Anticommutation bounds for Ising bonds with mixed axes on a centred octahedron

With Pauli matrices X, Y, Z on 7 sites, H is the sum of
−XᵢXⱼ on i–j = 1–2, 1–4, 1–5, 2–5, 2–6, 3–4, 3–6, 4–5, 5–6
−ZᵢZⱼ on i–j = 1–3, 1–7, 2–3, 2–7, 3–7, 4–6, 4–7, 5–7, 6–7
Bound its lowest eigenvalue E₀.

Bounds, including those on the stars' eigenvalues, are rounded outwards (lower ones down, upper ones up). Percentages come from the printed bounds.

The 18 terms alone give E₀ ≥ −18×1 = −18. If strings P anticommute in pairs, (Σ cP)² = Σ c². Split H into such groups, and add up their minima:
  −X₁X₂ − Z₂Z₇ ≥ −√2
  −X₁X₄ − Z₁Z₇ ≥ −√2
  −X₁X₅ − Z₁Z₃ ≥ −√2
  −X₂X₅ − Z₅Z₇ ≥ −√2
  −X₂X₆ − Z₂Z₃ ≥ −√2
  −X₃X₄ − Z₃Z₇ ≥ −√2
  −X₃X₆ − Z₆Z₇ ≥ −√2
  −X₄X₅ − Z₄Z₇ ≥ −√2
  −X₅X₆ − Z₄Z₆ ≥ −√2
So E₀ ≥ −9×√2 ≥ −12.728.

Or split H into stars, each with half of each of one site's bonds. Their lowest eigenvalues are at least −1.803 for {1,2,3,4,6}, −2.062 for {5} and −3 for {7}, so E₀ ≥ −14.077.

From above, take a stabilizer state with X₁X₂ = X₁X₄ = X₁X₅ = X₂X₆ = X₃X₄ = +1. Then X₂X₅ = X₁X₂·X₁X₅ = +1, X₃X₆ = X₁X₂·X₁X₄·X₂X₆·X₃X₄ = +1, X₄X₅ = X₁X₄·X₁X₅ = +1 and X₅X₆ = X₁X₂·X₁X₅·X₂X₆ = +1. The other 9 terms average 0, as each anticommutes with one of these (Z₁Z₃ with X₁X₂, Z₁Z₇ with X₁X₂, Z₂Z₃ with X₁X₂, Z₂Z₇ with X₁X₂, Z₃Z₇ with X₃X₄, Z₄Z₆ with X₁X₄, Z₄Z₇ with X₁X₄, Z₅Z₇ with X₁X₅, …). So E₀ ≤ −9×1 = −9.

Diagonalization certifies −11.19418 ≤ E₀ ≤ −11.19417. Relative to that upper bound, the groups are 14% off, the stars 26% and the stabilizer state 20%. A moment bound minimizes ⟨H⟩ requiring only ⟨O†O⟩ ≥ 0, for O in the span of 1 and:
  the 21 single Paulis (31 moments after symmetry): no gain over −18
  the 18 terms, knowing only which anticommute (Lovász): E₀ ≥ −12.728, 14% off
  the terms, with their true products (63 moments): E₀ ≥ −11.756, 5.0% off
  + all strings on a site or bond (278 moments, 0.1 s): E₀ ≥ −11.213, 0.17% off
  + products of touching terms (307 moments, 0.2 s): E₀ ≥ −11.19418, <0.001% off
  + products of any two terms (444 moments, 1 s): E₀ ≥ −11.19418, <0.001% off

Uncertified means of each type of term:
term | Lovász | last relaxation | a ground state
XX | 0.707 | 0.627 | 0.627
ZZ | 0.707 | 0.616 | 0.616